From density inequalities to an energy bound: U²²⁺

The uranium ion U²²⁺ has 70 electrons and a fixed nucleus, with H = Σᵢ(−½∇ᵢ² − 92/rᵢ) + W (continuum, nonrelativistic, atomic units), where W sums 1/rᵢⱼ over 2415 pairs. A state with density ρ has kinetic energy T ≥ K∫ρ^(5/3) with K = 2.235 (Lieb–Thirring, with Frank, Hundertmark, Jex and Nam's constant), and ⟨W⟩ ≥ D(ρ) − C∫ρ^(4/3) with C = 1.68 (Lieb–Oxford), where D is the Hartree energy. Use them to bound U²²⁺'s lowest energy E.

Bounds are rounded outwards (lower ones down, upper ones up). Gaps and percentages come from the printed numbers.

The Hartree–Fock determinant [Xe] 4f¹⁴ 5d² ³F gives E ≤ −25490. It has T = 25491 against K∫ρ^(5/3) = 18962, and a repulsion 413 below its Hartree energy against the allowance C∫ρ^(4/3) = 903 (ρ spherically averaged). So Lieb–Thirring gives away 6529, or 26% of T, and Lieb–Oxford 490.

Without W, Lieb–Thirring gives E ≥ −1.471 × 92² × 70^(1/3) ≥ −51313, where the exact shells give −92²(2/2 + 8/8 + 18/18 + 32/32 + 10/50) ≥ −35549. To keep W, use D(ρ) ≥ ∫Vρ − D(σ), which drops D(ρ − σ) ≥ 0. Here σ is a sum of Gaussians of charges q and radii a, with the potential V = Σq erf(r/a)/r. Then E ≥ 70μ − D(σ) + ∫min[Kρ^(5/3) − Cρ^(4/3) − (92/r − V + μ)ρ], minimized over ρ at each point. With (q, a) = (1.2, 0.0069), (7.7, 0.033), (23.4, 0.11), (37.3, 0.3) and μ = −29, E ≥ −38728. That is still 3179 below the bare shells.

Instead, apply Lieb–Thirring only to a share ε of T, just to tame the concave term, and keep the rest exact. As f(ρ) = εKρ^(5/3) − Cρ^(4/3) ≥ −C²ρ/(4εK), that costs about εT + 70C²/(4εK) = 25491ε + 22.1/ε, which suggests ε ≈ 0.029. The full bound is best at ε = 0.029, which leaves 70 electrons in h = −0.4855∇² − 92/r + V − C²/(0.116K), a shift of about 10.9. Then (q, a) = (1.2, 0.0093), (5, 0.036), (15, 0.098), (34, 0.27), (14.9, 0.58) gives D(σ) ≤ 8694.35 (the unrounded sum of self-energies near 61.8, 277, 916, 1708, 153 and cross terms near 182, 206, 170, 34.8, 811, 704, 145, 2003, 429, 894) and, per electron, the lower bounds 1s² −3798.79, 2s² −677.41, 2p⁶ −655.28, 3s² −189.98, 3p⁶ −179.35, 3d¹⁰ −159.60, 4s² −67.64, 4p⁶ −62.82, 4d¹⁰ −53.88, 4f¹⁴ −41.60, 5s² −35.16, 5p⁶ −33.21, 5d² −29.73, so E ≥ −17898.58 − 8694.35 ≥ −26593.

A better line under f is a tangent to its convex envelope g, taken at the local value of σ: f(ρ) ≥ g(σ) + g′(σ)(ρ − σ). For ε = 0.041, g = f above ρ = (C/(2εK))³ = 770, where the determinant has about 19 electrons. Now h = −0.4795∇² − 92/r + V + g′(σ), with (q, a) = (0.16, 0.0048), (1.2, 0.011), (5.2, 0.038), (15, 0.1), (33.8, 0.27), (14.7, 0.57). The tables give its terms at a few radii (adding V's parts as rounded), and then its filled levels beside the unscreened ones.

r | σ | V | g′(σ)
0.01 | 93100 | 16 + 96 + 151 + 169 + 141 + 29 = 602 | 212
0.03 | 12000 | 5 + 40 + 128 + 164 + 141 + 29 = 507 | 28.8
0.1 | 1290 | 2 + 12 + 52 + 126 + 135 + 29 = 356 | −6.29
0.3 | 101 | 0.5 + 4.0 + 17.3 + 50.0 + 99.6 + 26.6 = 198.0 | −7.70
1 | 0.657 | 0.2 + 1.2 + 5.2 + 15.0 + 33.8 + 14.5 = 69.9 | −7.70

subshell | electrons | −92²/(1.918n²) | determinant's orbital energy | level ≥
1s | 2 | −4413 | −3735 | −3670.79
2s | 2 | −1103 | −670 | −661.13
2p | 6 | −1103 | −648 | −641.83
3s | 2 | −490 | −185 | −184.93
3p | 6 | −490 | −174 | −175.34
3d | 10 | −490 | −155 | −157.26
4s | 2 | −276 | −61.3 | −64.11
4p | 6 | −276 | −56.3 | −59.57
4d | 10 | −276 | −47.0 | −51.00
4f | 14 | −276 | −34.2 | −38.92
5s | 2 | −177 | −26.2 | −31.98
5p | 6 | −177 | −23.9 | −30.11
5d | 2 | −177 | −20.4 | −26.73

With D(σ) ≤ 8763.03 (the unrounded sum of self-energies near 2.13, 52.2, 284, 898, 1688, 151 and cross terms near 18.1, 24.5, 27.0, 22.6, 4.66, 178, 202, 169, 34.9, 823, 727, 151, 1987, 430, 889) and ∫[σg′(σ) − g(σ)] ≤ 283.00, E ≥ −17347.92 − 8763.03 − 283.00 ≥ −26394. Other shares, with σ refitted, give:

ε | constant shift: E ≥ | tangent: E ≥ | gain
0.01 | −27545 | −27540 | 5
0.02 | −26699 | −26639 | 60
0.08 | −27539 | −26560 | 979
0.2 | −31463 | −27415 | 4048

Evaluating each step in the determinant splits the gap (uncertified):

step | constant, ε = 0.029 | tangent, ε = 0.041
Lieb–Oxford | 490 | 490
Lieb–Thirring on εT | 189 | 268
replacing f by a line | 409 | 136
D(ρ − σ) | 1 | 2
the rest (orbital relaxation, mesh and rounding) | 14 | 8

The pointwise, constant and tangent bounds miss the determinant by 52%, 4.3% and 3.5% of its energy. In the last, Lieb–Oxford causes 54% of the gap. The bound −26394 closes 91% of the bare shells' gap. Onsager's smearing, which needs no share of T, gives the best bound, E ≥ −25888. The pointwise, constant and tangent bounds took 0.3, 0.7 and 5 seconds, but the constant one started from the σ of Onsager's bound, which took 4.